Two-electron density-matrix bounds for HSP⁺, (7e, 7o)

The model geometry is Cs, with these bond lengths in Å: P–S 1.97; S–H 1.37. Angle: H–S–P 100°. H is the Coulomb Hamiltonian of 7 electrons in the 7 natural orbitals of a ²A′ CASSCF/def2-SVP solution, with 12 inner orbitals (10 a′, 2 a″) kept full. This finite model is defined by its integrals in double precision, and its lower bounds say nothing about the continuum.

Orbitals (Cs labels; main atomic weights):
1 (a′): σ(S–H); S 3p 61%, H 1s 22%
2 (a′): σ(P–S, S–H); S 3p 54%, P 3p 28%
3 (a″): π(P–S); S 3p 70%, P 3p 29%
4 (a′): P 3p
5 (a″): π*(P–S); P 3p 66%, S 3p 29%
6 (a′): σ*(P–S); P 3p 46%, S 3p 34%
7 (a′): σ*(S–H); H 1s 53%, S 3p 33%

The determinant Φ with occupations |2221000⟩ and unpaired spins up lies at −738.2888 hartree. E is H's lowest doublet eigenvalue, in millihartree (mEh) from there, and −E will be called the correlation energy. How closely does each positivity condition bound E, and what does it forbid?

Energy bounds are rounded outwards (lower ones down, upper ones up). The gaps and percentages that follow come from the printed numbers, and are rounded down where marked ≥.

⟨H⟩ is linear in the one- and two-electron density matrices (the moments), so its minimum under conditions that every state obeys is a lower bound, here certified in interval arithmetic. The minimizing moments are called the optimum. With annihilators a, occupations n = a†a and their total N, ⟨B†B⟩ ≥ 0 for any linear combination B of monomials aa (D), a†a† (Q) or a†a (G). For aaa (T1) or a†aa (T2), the three-electron terms cancel in ⟨B†B + BB†⟩ ≥ 0. With S_z = S = 1/2, the sum rules are ⟨X(N↑ − 4)⟩ = ⟨X(N↓ − 3)⟩ = ⟨XS₊⟩ = 0 for X = 1 or a†a. They fix 6 ↑↑, 12 ↑↓ and 3 ↓↓ electron pairs, and 3, 12 and 6 hole pairs. The 923 distinct moments fill blocks of these sizes.
operators | A′ | A″
D, Q, ΔS_z = 0 | 29 | 20
D, Q, ΔS_z = ±1 | 11 | 10
G, ΔS_z = 0 | 58 | 40
G, ΔS_z = ±1 | 29 | 20
T1, ΔS_z = ±1/2 | 75 | 72
T1, ΔS_z = ±3/2 | 15 | 20
T2, ΔS_z = ±1/2 | 260 | 230
T2, ΔS_z = ±3/2 | 75 | 72

H couples Φ by V = 103 mEh to a function with occupations |2201200⟩ that lies Δ = 509 above it, so those two alone reach about Δ/2 − √(V² + Δ²/4) = −20. Full CI (404 ²A′ functions) gives a state Ψ with the leading weights |2221000⟩ 0.929, |2201200⟩ 0.026, |2111110⟩ 0.010, |2211100⟩ 0.0068, |0221002⟩ 0.0041, |1121002⟩ 0.0036 and occupations 1.975, 1.969, 1.921, 1.001, 0.079, 0.030, 0.026. Ψ proves E ≤ −67.884 and is numerically exact, so a lower bound's gap to that is its own slack. Among cheaper upper bounds, CISD (89 functions) gives −63.9, CISDT (239 functions) gives −65.4 and CISDTQ (361 functions) gives −67.804, with excitations counted by orbital occupations.

In the ladder, Pauli caps each spin orbital at one electron. An eigenvalue is the least value of a condition's mean square over B with coefficients of norm 1, and the last column has those below −10⁻⁵ of the next two conditions, at each optimum.
conditions | E ≥ | gap | gap over −E | seconds | eigenvalues
D | −1862 | 1794.116 | 2643% | 0.3 | Q −2.5, G −8.8
D+Pauli | −1276 | 1208.116 | 1780% | 0.3 | Q −1.0, G −4.4
DQ | −422 | 354.116 | 522% | 0.3 | G −1.4, T1 −0.37
DG | −76.18 | 8.296 | 12% | 0.5 | Q −0.024, T1 −0.022
DQG | −74.12 | 6.236 | 9.2% | 0.6 | T1 −0.0072, T2 −0.0093
DQG+T1 | −69.502 | 1.618 | 2.4% | 1.0 | T2 −0.0015
DQG+T2 | −68.126 | 0.242 | 0.36% | 6.0 | –
DQG+T1+T2 | −68.126 | 0.242 | 0.36% | 6.7 | –

D alone lets orbital 1 [σ(S–H)] hold 3.17 electrons, and Pauli closes 33% of the D gap.

The D+Pauli optimum violates Q, for example on orbitals 1 [σ(S–H)] and 2 [σ(P–S, S–H)]. Take B₁ = a†₂↑a†₂↓ and B₂ = a†₁↑a†₁↓.
rounded mean of | Ψ | D+Pauli
B₁†B₁ = (1−n₂↑)(1−n₂↓) = 1 − n₂↑ − n₂↓ + n₂↑n₂↓ | 0.006 | 0.534
B₂†B₂ = (1−n₁↑)(1−n₁↓) = 1 − n₁↑ − n₁↓ + n₁↑n₁↓ | 0.006 | −0.001
B₁†B₂ = a₂↓a₂↑a†₁↑a†₁↓ = a†₁↑a†₁↓a₂↓a₂↑ | 0.004 | −1.084
The last column's −0.001 for B₂ is already impossible, and the cross term makes it worse. For B = B₁ + B₂, ⟨B†B⟩ = 0.534 − 0.001 − 2×1.084 = −1.635, against 0.020 in Ψ. In all, Q closes 71% of the D+Pauli gap. Imposing this 2×2 block alone gives E ≥ −1228, or 5.6% of the gain from Q. All of Q on these 2 orbitals gives E ≥ −1113, or 19% of that gain.

The DQ optimum violates G, for example on orbitals 1 [σ(S–H)], 6 [σ*(P–S)] and 7 [σ*(S–H)]. Take B₁ = a†₁↑a₆↑ and B₂ = a†₇↑a₆↑.
rounded mean of | Ψ | DQ
B₁†B₁ = (1−n₁↑)n₆↑ = n₆↑ − n₁↑n₆↑ | 0.004 | 0.068
B₂†B₂ = n₆↑(1−n₇↑) = n₆↑ − n₆↑n₇↑ | 0.015 | 0.023
B₁†B₂ = −n₆↑a†₇↑a₁↑ | 0.000 | −0.112
In the last column the cross term's size exceeds the Cauchy–Schwarz limit √(0.068×0.023) = 0.040. For B = B₁ + B₂, ⟨B†B⟩ = 0.068 + 0.023 − 2×0.112 = −0.133, against 0.019 in Ψ. In all, G closes 98% of the DQ gap. Imposing this 2×2 block alone gains next to nothing. All of G on these 3 orbitals gives E ≥ −419, or 0.9% of the gain from G.

The DG optimum violates Q, for example on orbitals 2 [σ(P–S, S–H)], 3 [π(P–S)] and 5 [π*(P–S)]. Take B₁ = a†₅↑a†₅↓, B₂ = a†₃↑a†₃↓ and B₃ = a†₂↑a†₂↓.
rounded mean of | Ψ | DG
B₁†B₁ = (1−n₅↑)(1−n₅↓) = 1 − n₅↑ − n₅↓ + n₅↑n₅↓ | 0.9489 | 0.9400
B₂†B₂ = (1−n₃↑)(1−n₃↓) = 1 − n₃↑ − n₃↓ + n₃↑n₃↓ | 0.0276 | 0.0311
B₃†B₃ = (1−n₂↑)(1−n₂↓) = 1 − n₂↑ − n₂↓ + n₂↑n₂↓ | 0.0056 | 0.0059
B₁†B₂ = a₅↓a₅↑a†₃↑a†₃↓ = a†₃↑a†₃↓a₅↓a₅↑ | −0.1580 | −0.1694
B₁†B₃ = a₅↓a₅↑a†₂↑a†₂↓ = a†₂↑a†₂↓a₅↓a₅↑ | −0.0123 | −0.0375
B₂†B₃ = a₃↓a₃↑a†₂↑a†₂↓ = a†₂↑a†₂↓a₃↓a₃↑ | 0.0032 | −0.0004
For B = B₁ + 4B₂ + 3B₃, the last column gives ⟨B†B⟩ = 0.9400 + 16×0.0311 + 9×0.0059 − 8×0.1694 − 6×0.0375 − 24×0.0004 = −0.0991, against 0.1799 in Ψ. In all, Q closes 25% of the DG gap. Imposing this 3×3 block alone gives E ≥ −76.12, or 2.9% of the gain from Q. All of Q on these 3 orbitals gives E ≥ −76.05, or 6.3% of that gain.

The DQG optimum violates T1, for example on orbitals 1 [σ(S–H)], 2 [σ(P–S, S–H)], 3 [π(P–S)] and 7 [σ*(S–H)]. Take B₁ = a₇↑a₃↓a₂↑ and B₂ = a₇↑a₃↓a₁↑ (braces are anticommutators).
rounded mean of | Ψ | DQG
{B₁†, B₁} = n₂↑n₃↓n₇↑ + (1−n₂↑)(1−n₃↓)(1−n₇↑) = 1 − n₂↑ − n₃↓ − n₇↑ + n₂↑n₃↓ + n₂↑n₇↑ + n₃↓n₇↑ | 0.0128 | 0.0071
{B₂†, B₂} = n₁↑n₃↓n₇↑ + (1−n₁↑)(1−n₃↓)(1−n₇↑) | 0.0074 | 0.0014
{B₁†, B₂} = [n₃↓n₇↑ − (1−n₃↓)(1−n₇↑)]a†₂↑a₁↑ = −(1 − n₃↓ − n₇↑)a†₂↑a₁↑ | 0.0070 | 0.0057
In the last column the cross term's size exceeds the Cauchy–Schwarz limit √(0.0071×0.0014) = 0.0032. For B = B₁ − B₂, ⟨B†B + BB†⟩ = 0.0071 + 0.0014 − 2×0.0057 = −0.0029, against 0.0062 in Ψ. In all, T1 closes 74% of the DQG gap. Imposing this 2×2 block alone gives E ≥ −74.08, or 0.9% of the gain from T1. All of T1 on these 4 orbitals gives E ≥ −73.86, or 5.6% of that gain.

The DQG optimum violates T2, for example on orbitals 1 [σ(S–H)], 2 [σ(P–S, S–H)], 4 [P 3p] and 7 [σ*(S–H)]. Take B₁ = a†₄↑a₇↓a₂↓ and B₂ = a†₄↑a₇↓a₁↓.
rounded mean of | Ψ | DQG
{B₁†, B₁} = n₂↓(1−n₄↑)n₇↓ + (1−n₂↓)n₄↑(1−n₇↓) = n₄↑ − n₂↓n₄↑ + n₂↓n₇↓ − n₄↑n₇↓ | 0.0117 | 0.0108
{B₂†, B₂} = n₁↓(1−n₄↑)n₇↓ + (1−n₁↓)n₄↑(1−n₇↓) | 0.0060 | 0.0043
{B₁†, B₂} = [(1−n₄↑)n₇↓ − n₄↑(1−n₇↓)]a†₂↓a₁↓ = −(n₄↑ − n₇↓)a†₂↓a₁↓ | 0.0053 | 0.0082
In the last column the cross term's size exceeds the Cauchy–Schwarz limit √(0.0108×0.0043) = 0.0068. For B = B₁ − 2B₂, ⟨B†B + BB†⟩ = 0.0108 + 4×0.0043 − 4×0.0082 = −0.0048, against 0.0145 in Ψ. In all, T2 closes 96% of the DQG gap. Imposing this 2×2 block alone gives E ≥ −74.09, or 0.5% of the gain from T2. All of T2 on these 4 orbitals gives E ≥ −73.41, or 12% of that gain.

T2 closes 85% of the DQG+T1 gap. Its eigenvalue −0.0015 at that optimum belongs to B = 0.35 a†₃↓a₅↓a₃↑ − 0.34 n₅↓a₅↑ + 0.33 a†₁↓a₅↓a₄↑ − 0.29 a†₂↓a₆↓a₃↑ + 0.26 a†₁↓a₅↓a₁↑ + …

The optima's moments, here and above, are uncertified. In this selection, n with no arrow counts both spins, and S is an orbital's spin.
rounded mean of | Ψ | DQG+T1+T2 | DQG+T1 | DQG | DQ
n₁ | 1.975 | 1.974 | 1.973 | 1.971 | 1.614
n₂ | 1.969 | 1.968 | 1.967 | 1.965 | 1.611
n₃ | 1.921 | 1.921 | 1.917 | 1.908 | 1.503
n₄ | 1.001 | 1.001 | 1.001 | 0.999 | 0.986
n₅ | 0.079 | 0.079 | 0.083 | 0.094 | 0.498
n₆ | 0.030 | 0.030 | 0.032 | 0.034 | 0.364
n₇ | 0.026 | 0.026 | 0.027 | 0.030 | 0.425
a†₅↑a†₅↓a₃↓a₃↑ | −0.158 | −0.158 | −0.162 | −0.163 | −0.340
a†₇↑a†₇↓a₁↓a₁↑ | −0.066 | −0.066 | −0.067 | −0.075 | −0.081
a†₆↑a†₆↓a₂↓a₂↑ | −0.057 | −0.058 | −0.060 | −0.066 | −0.191
S₃·S₅ | −0.009 | −0.009 | −0.009 | −0.007 | −0.001
S₂·S₆ | −0.008 | −0.008 | −0.008 | −0.009 | 0.011

So −68.126 ≤ E ≤ −67.884. CISD provably holds at least 63.9/74.12 ≥ 86.2% of the correlation energy by DQG, and 63.9/68.126 ≥ 93.7% by DQG+T1+T2.